Casimir bounds for a Heisenberg magnet on a tree of ten sites

Site i has spin sᵢ and spin vector Sᵢ (ħ = 1). Enclose the lowest eigenvalue E₀ of
  (a) H = 3S₁·S₂ + 3S₂·S₃ + 2S₃·S₄ + 2S₃·S₅ + 2S₅·S₆ + S₆·S₇ + S₆·S₈ + 2S₈·S₉ + 3S₉·S₁₀, with spin 1/2 on sites 1, 7, 9 and 10; 1 on sites 2, 3, 4, 5, 6 and 8
  (b) H = S₁·S₂ + 2S₂·S₃ + S₃·S₄ + 2S₃·S₅ + 2S₅·S₆ + 3S₆·S₇ + 3S₆·S₈ + 2S₈·S₉ + 2S₉·S₁₀, with all spins 1/2

Bounds are rounded outwards (lower ones down, upper ones up). Percentages come from the rounded numbers as printed.

(a) Giving each term its own lowest eigenvalue, E₀ ≥ −113/4. Larger blocks can do better, and the addition of angular momenta solves some of them.

If the spins of two groups of sites add up to p ≥ q, the scalar product of their spin vectors is at least −q(p + 1). Allowing stars (a site with some of its neighbours), write H as the sum of the left sides in
  2S₁·S₂ ≥ −2·(1/2)·2 = −2
  S₅·S₆ ≥ −1·2 = −2
  S₉·S₁₀ ≥ −(1/2)·(3/2) = −3/4
  S₂·(S₁ + S₃) ≥ −1·(5/2) = −5/2
  2S₃·(S₂ + S₄ + S₅) ≥ −2·1·4 = −8
  S₆·(S₅ + S₇ + S₈) ≥ −1·(7/2) = −7/2
  2S₉·(S₈ + S₁₀) ≥ −2·(1/2)·(5/2) = −5/2
The shared terms add up: 2 + 1 = 3 for S₁·S₂; 1 + 1 = 2 for S₅·S₆; 1 + 2 = 3 for S₉·S₁₀, S₂·S₃. So E₀ ≥ −85/4 = −21.25.

For an upper bound, take the state with
  S₁ + S₃ (spin 3/2) and S₂ + S₄ (spin 2) coupled to spin 1/2 up, with scalar product −9/2 and ⟨S₁ᶻ⟩ = −1/6, ⟨S₂ᶻ⟩ = ⟨S₄ᶻ⟩ = 1/2, ⟨S₃ᶻ⟩ = −1/3
  S₅ + S₇ (spin 3/2) and S₆ coupled to spin 1/2 up, with scalar product −5/2 and ⟨S₅ᶻ⟩ = 5/9, ⟨S₆ᶻ⟩ = −1/3, ⟨S₇ᶻ⟩ = 5/18
  S₈ + S₁₀ (spin 3/2) and S₉ coupled to spin 1 up, with scalar product −5/4 and ⟨S₈ᶻ⟩ = 5/6, ⟨S₉ᶻ⟩ = −1/4, ⟨S₁₀ᶻ⟩ = 5/12
In a group of sites at its largest spin p, Sᵢ acts as sᵢ/p times the group's spin, and an inner bond gives sᵢsⱼ. The moments follow from a rule: if spins p and q are coupled to total spin S with Sᶻ = S, the first has the mean z component [S(S+1) + p(p+1) − q(q+1)]/(2S + 2). A bond between separate factors of the state gives ⟨Sᵢᶻ⟩⟨Sⱼᶻ⟩. This gives ⟨H⟩ = 3·(−3/4) + 3·(−3/2) + 2·(−3/2) + 2·(−1/3)·(5/9) + 2·(−5/3) − 5/6 + (−1/3)·(5/6) + 2·(−5/6) + 3·(−5/12) = −472/27 ≤ −17.4814.

Hence −21.25 ≤ E₀ ≤ −17.4814, a gap of 22% of the trial energy's depth below the spectrum's mean (at 0). Numerically (uncertified) E₀ ≈ −19.5275, so the upper bound has 54% of the slack.

(b) Term by term, E₀ ≥ −27/2.

Allowing stars, write H as the sum of the left sides in
  S₁·S₂ ≥ −3/4
  S₃·(S₂ + S₅) ≥ −(1/2)·2 = −1
  S₃·(S₂ + S₄ + S₅) ≥ −(1/2)·(5/2) = −5/4
  S₆·(S₇ + S₈) ≥ −1
  2S₆·(S₅ + S₇ + S₈) ≥ −5/2
  2S₉·(S₈ + S₁₀) ≥ −2
Here 1 + 1 = 2 for S₂·S₃, S₃·S₅; 1 + 2 = 3 for S₆·S₇, S₆·S₈. So E₀ ≥ −17/2 = −8.5.

For an upper bound, take 5a + 3b − 4c − 3d, where a = (1,2)(3,5)(4,7)(6,8)(9,10), b = (1,2)(3,5)(4,8)(6,7)(9,10), c = (1,2)(3,5)(4,10)(6,7)(8,9), d = (1,5)(2,3)(4,8)(6,7)(9,10) are products of singlets (↑↓ − ↓↑)/√2. Between two of them, Sᵢ·Sⱼ is −3/4 or 3/4 times the overlap if their bonds link i to j in an odd or even number of steps, and otherwise 0. So
  ⟨a|H|a⟩ = (3/4)(−1 − 2 − 3 − 2) = −6
  ⟨a|b⟩ = 1/2, ⟨a|H|b⟩ = (3/8)(−1 − 2 − 3 − 3 − 2) = −33/8
  ⟨a|c⟩ = −1/4, ⟨a|H|c⟩ = (−3/16)(−1 − 2 − 3 − 3 − 2 − 2) = 39/16
  ⟨a|d⟩ = −1/4, ⟨a|H|d⟩ = (−3/16)(−1 − 2 − 2 − 3 − 3 − 2) = 39/16
  ⟨b|H|b⟩ = (3/4)(−1 − 2 − 3 − 2) = −6
  ⟨b|c⟩ = −1/2, ⟨b|H|c⟩ = (−3/8)(−1 − 2 − 3 − 2 − 2) = 15/4
  ⟨b|d⟩ = −1/2, ⟨b|H|d⟩ = (−3/8)(−1 − 2 − 2 − 3 − 2) = 15/4
  ⟨c|H|c⟩ = (3/4)(−1 − 2 − 3 − 2) = −6
  ⟨c|d⟩ = 1/4, ⟨c|H|d⟩ = (3/16)(−1 − 2 − 2 − 3 − 2 − 2) = −9/4
  ⟨d|H|d⟩ = (3/4)(−2 − 3 − 2) = −21/4
and ⟨H⟩ = [25·(−6) + 30·(−33/8) − 40·(39/16) − 30·(39/16) + 9·(−6) − 24·(15/4) − 18·(15/4) + 16·(−6) + 24·(−9/4) + 9·(−21/4)]/[25 + 30·(1/2) − 40·(−1/4) − 30·(−1/4) + 9 − 24·(−1/2) − 18·(−1/2) + 16 + 24·(1/4) + 9] = −2275/316 ≤ −7.1993.

Hence −8.5 ≤ E₀ ≤ −7.1993, a gap of 18% of the trial energy's depth below the spectrum's mean (at 0). Numerically E₀ ≈ −7.7705, so the lower bound has 56% of the slack.